He⁺ in a cavity of radius 2.5 and in an electric field of 4: a lower bound from the local energy, built term by term

An electron moves at distance r from a nucleus of charge 2 fixed at the origin. An electric field of 4 is parallel to z. A hard wall confines it to r ≤ 2.5. E is the ground-state energy. In atomic units
  H = −∇²/2 + V, with V = 4z − 2/r.
A large variational calculation gives E ≈ −5.05322 (computed). The task is to prove a lower bound without a basis set.

The configurations are |z| ≤ r with r ≤ 2.5. The lowest state is unique and has no nodes, so it is a function of r and z. With Δ = ∇²,
  |∇r|² = 1, |∇z|² = 1, ∇r·∇z = z/r, Δr = 2/r, Δz = 0.

The local energy of φ = exp(−S) is
  W = Hφ/φ = V + ΔS/2 − |∇S|²/2.
For any state ψ of this form, integration by parts gives ⟨ψ|H − W|ψ⟩ = ∫|∇ψ − ψ∇φ/φ|²/2 ≥ 0, so E ≥ inf W (Barta's inequality). Here S must be finite inside the region. It may have cusps, but no kink across a surface, which would add a delta function to W. W is concave in the coefficients of S, so optimizing them is a convex problem with one constraint for each configuration, and only a few constraints are active. Adding a multiple of f to S changes W at the rate Δf/2 − ∇S·∇f. It can raise the best bound by at most its coefficient times the sum of these rates, weighted by the active constraints' Lagrange multipliers. Limits are for ε → 0⁺. Where W diverges, the constraint is that its leading coefficient is not negative, and the rates are those of that coefficient. The rates use the printed coefficients. Multipliers and optimized values are only computed. The multipliers add up to 1, apart from those where W diverges, and negligible ones are left out. “Proved” means that W ≥ the bound, with its denominators cleared, was verified rigorously for all configurations by Bernstein subdivision. Proved bounds are rounded down, and the gaps and their percentages come from the bounds and E as printed.

Start with S = αr + βz + γ ln(2.5 − r), for which
  W = (α − 2)/r − β²/2 + 4z − γ/(r(2.5 − r)) − γ/(2(2.5 − r)²) − (α − γ/(2.5 − r))²/2 − βz(α − γ/(2.5 − r))/r.
With γ = −0.6, β = 1.9 and α = 1.8, E ≥ −6.93 is proved, which leaves a gap of 1.9 to the computed E.
At the optimum, the active constraints are:
  (1) r = 2.04, z = −2.04 (along −z): multiplier 0.79
  (2) r = 0.12, z = 0.12 (along +z): multiplier 0.19
  (3) r = 2.39, z = 2.39 (along +z): multiplier 0.02
Constraint (1) lies on z = −r, where
  W = (α − 2)/r − 4r − 2γ/(r(5 − 2r)) − 2γ/(5 − 2r)² − (α − β − 2γ/(5 − 2r))²/2.

Each new term comes from a scan of simple ones, with constants sized from the variational wave function. Every candidate in turn is added, with all the coefficients roughly optimized, and one is picked by how much of the gap it closes, with a penalty for a long Δf. The other candidates shown are sampled afterwards, favouring those that gain, but leaving out any that beat it or nearly tie. Pairs of the candidates shown are tried too, though some may be skipped. A pair is kept only if it looks clearly better than those tried that include the term picked and have no tiny coefficient. The search also tries dropping a term that it added earlier, or changing any constant in it. These tries are reported only when they are adopted.

Round 1. About 55 candidates are tried for a term δf, including these:
  f = z/(2 + r), Δf = 2z/(2 + r)³ − 4z/(r(2 + r)²).
  f = ln(1 + r²), Δf = 6/(1 + r²) − 4r²/(1 + r²)².
  f = z/(0.5 + r), Δf = 2z/(0.5 + r)³ − 4z/(r(0.5 + r)²).
  f = z²/(5 + r), Δf = 2/(5 + r) − 6z²/(r(5 + r)²) + 2z²/(5 + r)³.
  f = ln(1 + z²), Δf = 2/(1 + z²) − 4z²/(1 + z²)².
  f = ln(2 + z²), Δf = 2/(2 + z²) − 4z²/(2 + z²)².
  f = r³z, Δf = 18rz.
With all the coefficients optimized again:
  f | rates at (1), (2), (3) | weighted sum | best δ | bound
  z/(2 + r) | 0.24, −2.2, −1.0 | −0.25 | −0.87 | −6.75
  ln(1 + r²) | −0.68, 2.0, −6.3 | −0.28 | −3.6 | −6.34
  z/(0.5 + r) | 0.28, −9.8, −0.69 | −1.7 | −0.20 | −6.70
  z²/(5 + r) | −0.57, −0.0014, −4.9 | −0.55 | −1.3 | −6.37
  ln(1 + z²) | −1.1, 0.023, −6.6 | −1.0 | −0.93 | −6.32
  ln(2 + z²) | −0.85, 0.018, −5.7 | −0.78 | −1.4 | −6.22
  r³z | 3.4, 0.10, −450 | −6.3 | no gain (meaning under about 1% of what is left to gain)
Keep ln(2 + z²), so that S = αr + βz + γ ln(2.5 − r) + δ ln(2 + z²).
With δ = −1.4, γ = −0.7, β = 1.47 and α = 1.73, E ≥ −6.26 is proved, which leaves a gap of 1.2.
At the optimum, the active constraints are:
  (1) r = 1.97, z = −1.97 (along −z): multiplier 0.59
  (2) r = 2.15, z = −0.74 (at 110° to +z): multiplier 0.4
  (3) r = 0.01, z = 0.01 (along +z): multiplier 0.01
Constraint (3) lies on z = r, where
  W = (α − 2)/r + 4r + δ/(2 + r²) − 2δr²/(2 + r²)² − 2γ/(r(5 − 2r)) − 2γ/(5 − 2r)² − (α + β + 2δr/(2 + r²) − 2γ/(5 − 2r))²/2.

Round 2. About 55 candidates are tried for a term ηf, including these:
  f = z/(2 + r).
  f = z³/r², Δf = 6z/r² − 10z³/r⁴.
  f = ln(1 + r²).
  f = z²/(5 + r)², Δf = 2/(5 + r)² − 12z²/(r(5 + r)³) + 6z²/(5 + r)⁴.
  f = z²/r, Δf = 2/r − 4z²/r³.
  f = z/(0.5 + r).
  f = z³/(2 + r)³, Δf = 6z/(2 + r)³ − 24z³/(r(2 + r)⁴) + 12z³/(2 + r)⁵.
With all the coefficients optimized again:
  f | rates at (1), (2), (3) | weighted sum | best η | bound
  z/(2 + r) | 0.18, −0.34, −2.2 | −0.052 | −1.0 | −6.21
  z³/r² | 1.7, −0.98, −200 | −1.4 | no gain
  ln(1 + r²) | −0.23, −2.0, 2.9 | −0.91 | −3.7 | −5.67
  z²/(5 + r)² | −0.047, 0.054, 0.037 | −0.0058 | −3.1 | −6.21
  z²/r | −1.2, 1.4, −100 | −1.1 | no gain
  z/(0.5 + r) | 0.25, −0.63, −14 | −0.24 | −0.56 | −6.19
  z³/(2 + r)³ | 0.11, −0.060, 0.0035 | 0.041 | 0.87 | −6.19
Keep ln(1 + r²), so that S = αr + βz + γ ln(2.5 − r) + δ ln(2 + z²) + η ln(1 + r²).
With η = −3.7, δ = −2, γ = −0.84, β = 0.8 and α = 4.15, E ≥ −5.69 is proved, which leaves a gap of 0.64.
At the optimum, the active constraints are:
  (1) r = 1.85, z = −1.85 (along −z): multiplier 0.81
  (2) r = 2.35, z = −0.32 (at 98° to +z): multiplier 0.08
  (3) r = 1, z = −1 (along −z): multiplier 0.07
  (4) r = 0.37, z = −0.07 (at 101° to +z): multiplier 0.04

Round 3. About 50 candidates are tried for a term ζf, including these:
  f = z²/(2 + r)², Δf = 2/(2 + r)² − 12z²/(r(2 + r)³) + 6z²/(2 + r)⁴.
  f = z³, Δf = 6z.
  f = z²/r.
  f = z²/(3 + r²), Δf = 2/(3 + r²) − 14z²/(3 + r²)² + 8r²z²/(3 + r²)³.
  f = r³z.
With all the coefficients optimized again:
  f | rates at (1), (2), (3), (4) | weighted sum | best ζ | bound
  z²/(2 + r)² | −0.10, 0.083, 0.092, 0.19 | −0.060 | −3.8 | −5.52
  z³ | −3.7, −1.1, −6.4, −0.22 | −3.5 | −0.085 | −5.43
  z²/r | −0.72, 0.66, 0.12, 2.8 | −0.41 | −0.26 | −5.63
  z²/(3 + r²) | −0.30, 0.19, 0.30, 0.34 | −0.19 | −1.9 | −5.44
  r³z | −26, 24, −13, −0.20 | −20 | −0.028 | −5.22
Keep r³z, so that S = αr + βz + γ ln(2.5 − r) + δ ln(2 + z²) + η ln(1 + r²) + ζr³z.
With ζ = −0.028, η = −1.3, δ = −2.4, γ = −0.88, β = 0.86 and α = 1.95, E ≥ −5.231 is proved, which leaves a gap of 0.18.
At the optimum, the active constraints are:
  (1) r = 1.25, z = −1.25 (along −z): multiplier 0.39
  (2) r = 2.05, z = −2.05 (along −z): multiplier 0.37
  (3) r = 2.22, z = −0.85 (at 113° to +z): multiplier 0.18
  (4) r = 0.16, z = 0.07 (at 64° to +z): multiplier 0.06

Round 4. About 50 candidates are tried for a term κf, including these:
  f = ln(0.5 + r + z), Δf = 4/(r(1 + 2r + 2z)²).
  f = 1/(1 + r − z), Δf = −2/(r(1 + r − z)²) + 4/(1 + r − z)³ − 4z/(r(1 + r − z)³).
  f = r³, Δf = 12r.
  f = r², Δf = 6.
  f = 1/(0.5 + r + z), Δf = −2/(r(0.5 + r + z)²) + 4/(0.5 + r + z)³ + 4z/(r(0.5 + r + z)³).
With all the coefficients optimized again:
  f | rates at (1), (2), (3), (4) | weighted sum | best κ | bound
  ln(0.5 + r + z) | 1.6, 0.98, −2.1, 0.72 | 0.65 | 0.083 | −5.199
  1/(1 + r − z) | −0.13, 0.12, 0.22, −3.8 | −0.19 | −0.93 | −5.136
  r³ | 12, −5.3, −41, 0.79 | −4.6 | −0.043 | −5.148
  r² | 5.3, −2.7, −13, 2.3 | −1.1 | −0.16 | −5.161
  1/(0.5 + r + z) | −3.2, −2.0, 1.2, 2.7 | −1.6 | −0.024 | −5.207
Keep 1/(1 + r − z), so that S = αr + βz + γ ln(2.5 − r) + δ ln(2 + z²) + η ln(1 + r²) + ζr³z + κ/(1 + r − z).
With κ = −0.9, ζ = −0.037, η = −0.5, δ = −0.9, γ = −0.95, β = 2.034 and α = 1.075, E ≥ −5.139 is proved, which leaves a gap of 0.086.
At the optimum, the active constraints are:
  (1) r = 1.53, z = −1.42 (at 158° to +z): multiplier 0.74
  (2) r = 2.21, z = −1.65 (at 138° to +z): multiplier 0.16
  (3) r = 2.24, z = −2.24 (along −z): multiplier 0.06
  (4) r = 2.33, z = −0.91 (at 113° to +z): multiplier 0.02
  (5) r = 0.2, z = 0 (at 90° to +z): multiplier 0.02

Round 5. Try other constants in the term ln(2 + z²), written as ln(k + z²):
  k = 0.3: −5.133
  k = 1: −5.115
  k = 5: −5.150
  k = 10: −5.146
Keep k = 1, so that S = αr + βz + γ ln(2.5 − r) + δ ln(1 + z²) + η ln(1 + r²) + ζr³z + κ/(1 + r − z).
With κ = −1.24, ζ = −0.037, η = −0.4, δ = −0.5, γ = −0.96, β = 2.25 and α = 0.965, E ≥ −5.118 is proved, which leaves a gap of 0.065.

So far, S = 0.965r + 2.25z − 0.96 ln(2.5 − r) − 0.5 ln(1 + z²) − 0.4 ln(1 + r²) − 0.037r³z − 1.24/(1 + r − z)
gives E ≥ −5.118. The gap is 3.5% of the first one. Optimized, all the terms give −5.115, and leaving out one that was added earlier would give:
  without ln(1 + z²): −5.154
  without ln(1 + r²): −5.128
  without r³z: −5.69

The search went further. Those steps are left out, as each gained little or was not proved, but they did lead to a better bound. The best one proved is E ≥ −5.112, which leaves a gap of 0.059, and comes from
  S = 0.748r + 2.452z − 0.97 ln(2.5 − r) − 0.77 ln(1 + z²) − 0.2 ln(1 + r²) − 0.038r³z − 1.6/(1 + r − z) + 0.6 ln(2 + z²).